7 repelling beads joined by 11 springs

Classical beads a to g move in three dimensions. Each of the springs ab, ag, bc, bf, bg, cd, ce, cf, de, ef, fg has the energy r²/2, and each of the 21 pairs of beads adds 1/r³, r being their distance. Springs can cross. Enclose the lowest energy E₀.

Bounds are rounded outwards (lower ones down, upper ones up), the best c down, and energies in other dimensions up. Gaps come from the printed bounds.

For any w > 0, 1/r³ ≥ m(w) − wr²/2 with m = (5/2)(w/3)^(3/5), and equality at w = 3/r⁵. Giving each pair a weight w leaves Σ m(w) plus a quadratic form in the positions, with the matrix Ω = L − L(w), where L is the springs' graph Laplacian and L(w) that of the weights. So Ω ⪰ 0 proves E₀ ≥ Σ m(w).

Equal weights. The degrees are 2, 4, 4, 2, 3, 4, 3, and det(λ − L) = λ(λ − 4)(λ² − 8λ + 14)(λ³ − 10λ² + 28λ − 18). Its lowest nonzero root, 0.9139, must cover the eigenvalue 7w of L(w), so w = 0.1305 (rounded down) and E₀ ≥ 8.00.

Paths. There are 11, 7, 3 pairs at graph distances D = 1, 2, 3. Try w = c/D⁵. By Cauchy–Schwarz a pair's r² is at most D times the sum of r² along a shortest path, so it loads each spring there by c/D⁴, shared equally among such paths. The loads, divided by c, are
bc: 1 + 3/16 + (5/3)/81 = 1.2081
ef fg: 1 + 2/16 + 1/81 = 1.1373
ab cd: 1 + (3/2)/16 + (5/3)/81 = 1.1143
bf cf: 1 + 1/16 + (1/3)/81 = 1.0666
ag bg ce de: 1 + (1/2)/16 + (1/3)/81 = 1.0354
Loads up to 1 keep Ω ⪰ 0, so c ≈ 0.828. The unrounded c gives m ≈ 1.1545, 0.1443, 0.0428 and E₀ ≥ 13.83. Testing Ω directly allows c = 0.8909, for 14.46.

Free weights. E is convex in the Gram matrix of the beads, so its minimum in 6 dimensions is easy to find, and its unrounded distances give the best w, here rounded down.
pairs | D | r | w | m
ab cd | 1 | 1.281 | 0.868 | 1.18790
ag de | 1 | 1.261 | 0.939 | 1.24528
bc | 1 | 1.314 | 0.766 | 1.10206
bf cf | 1 | 1.260 | 0.944 | 1.24925
bg ce | 1 | 1.246 | 0.998 | 1.29165
ef fg | 1 | 1.296 | 0.82 | 1.14804
ac bd | 2 | 2.595 | 0.0254 | 0.14275
af df | 2 | 2.224 | 0.0551 | 0.22717
be cg | 2 | 2.227 | 0.0548 | 0.22643
eg | 2 | 2.592 | 0.0256 | 0.14342
ad | 3 | 3.876 | 0.00342 | 0.04286
ae dg | 3 | 3.411 | 0.00649 | 0.06295
Ω has the diagonal 0.103, 0.344, 0.344, 0.103, 0.156, 0.362, 0.156, and exact elimination finds only the positive pivots 0.103, 0.174, 0.105, 0.005, 0.08, 0.005. So E₀ ≥ 14.8511. Weights of 14 digits (<0.01 s) give 14.858694, and with the best of 150 descents in 3D,
14.858694 ≤ E₀ ≤ 14.858695.

Relative to the upper bound, the gap is 46% with equal weights, 6.9% with paths, 2.7% with the best c and under 0.0001% with free weights. The relaxed optimum spans 2 dimensions (numerically), with Σx² = 11.7, 2.00 along its principal axes. In a ground state the form ½ Σ Ω_ij x_i·x_j of the 14-digit weights can't exceed their gap, 1×10⁻⁶. Past its lowest 3, the eigenvalues of that Ω exceed 0.16, so the squared distances from a plane sum to at most 2×10⁻⁵. In 1D the best found is 19.610.